9 repelling beads joined by 8 springs into a star with arms of 1, 1, 1 and 5 springs

Classical beads a to i move in three dimensions. Each of the springs ab, bc, bd, be, ef, fg, gh, hi has the energy r²/2, and each of the 36 pairs of beads adds 1/r, r being their distance. Springs can cross. Enclose the lowest energy E₀.

Bounds are rounded outwards (lower ones down, upper ones up), the best c down, and energies in other dimensions up. Gaps come from the printed bounds.

For any w > 0, 1/r ≥ m(w) − wr²/2 with m = (3/2)w^(1/3), and equality at w = 1/r³. Giving each pair a weight w leaves Σ m(w) plus a quadratic form in the positions, with the matrix Ω = L − L(w), where L is the springs' graph Laplacian and L(w) that of the weights. So Ω ⪰ 0 proves E₀ ≥ Σ m(w).

Equal weights. The degrees are 1, 4, 1, 1, 2, 2, 2, 2, 1, and det(λ − L) = λ(λ − 1)²(λ⁶ − 14λ⁵ + 73λ⁴ − 176λ³ + 196λ² − 86λ + 9). Its lowest nonzero root, 0.1487, must cover the eigenvalue 9w of L(w), so w = 0.01652 (rounded down) and E₀ ≥ 13.75.

Paths. There are 8, 10, 6, 5, 4, 3 pairs at graph distances D = 1, 2, 3, 4, 5, 6. Try w = c/D³. By Cauchy–Schwarz a pair's r² is at most D times the sum of r² along a shortest path, so it loads each spring there by c/D², shared equally among such paths. The loads, divided by c, are
be: 1 + 4/4 + 4/9 + 4/16 + 4/25 + 3/36 = 2.9378
ef: 1 + 2/4 + 5/9 + 5/16 + 4/25 + 3/36 = 2.6114
fg: 1 + 2/4 + 3/9 + 5/16 + 4/25 + 3/36 = 2.3892
gh: 1 + 2/4 + 2/9 + 2/16 + 4/25 + 3/36 = 2.0906
ab bc bd: 1 + 3/4 + 1/9 + 1/16 + 1/25 + 1/36 = 1.9914
hi: 1 + 1/4 + 1/9 + 1/16 + 1/25 + 3/36 = 1.5469
Loads up to 1 keep Ω ⪰ 0, so c ≈ 0.3404. The unrounded c gives m ≈ 1.0473, 0.5237, 0.3491, 0.2618, 0.2095, 0.1746 and E₀ ≥ 18.38. Testing Ω directly allows c = 0.4254, for 19.79.

Free weights. E is convex in the Gram matrix of the beads, so its minimum in 8 dimensions is easy to find, and its unrounded distances give the best w, here rounded down.
pairs | D | r | w | m
ab bc bd | 1 | 1.270 | 0.488 | 1.18095
be | 1 | 1.547 | 0.27 | 0.96950
ef | 1 | 1.409 | 0.357 | 1.06410
fg | 1 | 1.349 | 0.407 | 1.11162
gh | 1 | 1.280 | 0.477 | 1.17201
hi | 1 | 1.134 | 0.685 | 1.32227
ac ad cd | 2 | 1.947 | 0.135 | 0.76949
ae ce de | 2 | 2.415 | 0.0709 | 0.62083
bf | 2 | 2.956 | 0.0387 | 0.50737
eg | 2 | 2.757 | 0.0477 | 0.54400
fh | 2 | 2.628 | 0.055 | 0.57044
gi | 2 | 2.414 | 0.0711 | 0.62141
af cf df | 3 | 3.721 | 0.0194 | 0.40305
bg | 3 | 4.304 | 0.0125 | 0.34812
eh | 3 | 4.037 | 0.0151 | 0.37075
fi | 3 | 3.762 | 0.0187 | 0.39814
ag cg dg | 4 | 5.023 | 0.00789 | 0.29862
bh | 4 | 5.584 | 0.00574 | 0.26857
ei | 4 | 5.171 | 0.00723 | 0.29005
ah ch dh | 5 | 6.277 | 0.00404 | 0.23890
bi | 5 | 6.718 | 0.00329 | 0.22310
ai ci di | 6 | 7.395 | 0.00247 | 0.20276
Ω has the diagonal 0.137, 2.206, 0.137, 0.137, 1.09, 1.065, 0.961, 0.75, 0.207, and exact elimination finds only the positive pivots 0.137, 0.296, 0.004, 0.003, 0.275, 0.231, 0.151, 0.009. So E₀ ≥ 20.925. Weights of 14 digits (<0.01 s) give 20.935597, and with the best of 150 descents in 3D,
20.935597 ≤ E₀ ≤ 20.935598.

Relative to the upper bound, the gap is 34% with equal weights, 12% with paths, 5.5% with the best c and under 0.0001% with free weights. The relaxed optimum spans 3 dimensions (numerically), with Σx² = 65.5, 1.89, 1.89 along its principal axes. The best energies found in 1D (22.6640) and in 2D (21.0862) obey the same bound.